The one-dimensional soft-Coulomb model of H₄²⁺

Two electrons on a continuous line repel by w(r) = 1/√(r² + 0.25), in atomic units. Fixed nuclei of charges 1, 1, 1 and 1 at x = −2.25, −0.75, 0.75 and 2.25 attract each with v(x) = −1/√((x + 2.25)² + 0.25) − 1/√((x + 0.75)² + 0.25) − 1/√((x − 0.75)² + 0.25) − 1/√((x − 2.25)² + 0.25). E is the lowest triplet, and E′ the second triplet. Nuclear repulsion is not included.

Bounds, including those on v and orbital energies, are rounded outwards (lower ones down, upper ones up). Gaps come from the printed numbers.

Cutting the line at ±8 with Neumann conditions can only lower E, and v ≥ −0.523 outside. With one or two electrons out there, their repulsion dropped and the rest bounded as below, the energy is at least −3.137 − 0.523 = −3.660 or −2 × 0.523 = −1.046. So a lower bound for |x| < 8 holds on the whole line, up to −3.660.

At the nuclei, v(0.75) = −1/√9.25 − 1/√2.5 − 2 − 1/√2.5 = −3.594 and v(2.25) = −1/√20.5 − 1/√9.25 − 1/√2.5 − 2 = −3.182. Inside the cuts, orbitals 1 to 5 have energies of at least −3.137, −2.692, −2.173, −1.634, −1.015. Dropping w gives E ≥ −3.137 − 2.692 = −5.829.

A preliminary trial state gives E ≤ −5.36. Bazley's inequality w ≥ P[P(w + c)⁻¹P]⁻¹P − c holds for any projection P and shift c > 0. If P keeps the orbital products with energy under the cutoff −5.36 + c, all others stay at or above −5.36, and a finite matrix gives the bound. For the orbitals (1,2) alone, ⟨w⟩ ≈ 0.778 − 0.279 ≈ 0.499 would become 1/2.1118 − 0.05 ≈ 0.424 at c = 0.05. The cutoff −5.31 keeps one triplet and gives −5.405. The best trial state's main configurations in the first eight orbitals have these uncertified weights.
orbitals | energy | in that matrix's lowest state | in the best trial state
(1,2) | −3.137 − 2.692 = −5.829 | 1.0000 | 0.9664
(2,3) | −2.692 − 2.173 = −4.865 | left out | 0.0258
(1,4) | −3.137 − 1.634 = −4.771 | left out | 0.0064
(3,4) | −2.173 − 1.634 = −3.807 | left out | 0.0009
(2,5) | −2.692 − 1.015 = −3.707 | left out | 0.0002
all others | – | under 0.0005 | 0.0003

Rayleigh–Ritz with walls at ±8 gives upper bounds, and gaps are relative to w's effect, 0.460.
c | cutoff | Neumann states | lower | upper | gap | time
0.05 | −5.31 | 1 | −5.405 | −5.329 | 17% | 40 ms
1 | −4.36 | 4 | −5.3715 | −5.3651 | 1.4% | 40 ms
2 | −3.36 | 13 | −5.3696 | −5.3675 | 0.46% | 70 ms
5 | −0.36 | 64 | −5.36890 | −5.36859 | 0.067% | 70 ms
10 | 4.64 | 167 | −5.368817 | −5.368767 | 0.011% | 0.097 s
30 | 24.64 | 578 | −5.3688043 | −5.3688022 | 0.00046% | 0.65 s
So −5.3688043 ≤ E ≤ −5.3688022. Removing one electron leaves H₄³⁺ in [−3.13630, −3.13629], costing 2.2325022 to 2.2325143.

The same method encloses the other state.
state | bound without w (inside the cuts) | main orbitals and weight | lower | upper | minus E
second triplet | −5.310 | (1,3), 97% | −4.8257343 | −4.8257313 | [0.5430679, 0.5430730]

Moving the four nuclei gives:
spacings | nuclear repulsion | that plus E | E′ − E
0.5, 0.5, 0.5 | 3w(0.5) + 2w(1) + w(1.5) = 6.6640 | [−0.74303, −0.74300] | [1.15738, 1.15743]
1, 1, 1 | 3w(1) + 2w(2) + w(3) = 3.9822 | [−2.31143, −2.31141] | [0.86670, 0.86672]
1.5, 1.5, 1.5 | 3w(1.5) + 2w(3) + w(4.5) = 2.775825597 | [−2.5929788, −2.5929766] | [0.5430679, 0.5430730]
2, 2, 2 | 3w(2) + 2w(4) + w(6) = 2.1174 | [−2.57044, −2.57043] | [0.34800, 0.34802]
3, 3, 3 | 3w(3) + 2w(6) + w(9) = 1.4295 | [−2.41163, −2.41162] | [0.14765, 0.14769]
So along this path the total has a local minimum between (1, 1, 1) and (2, 2, 2).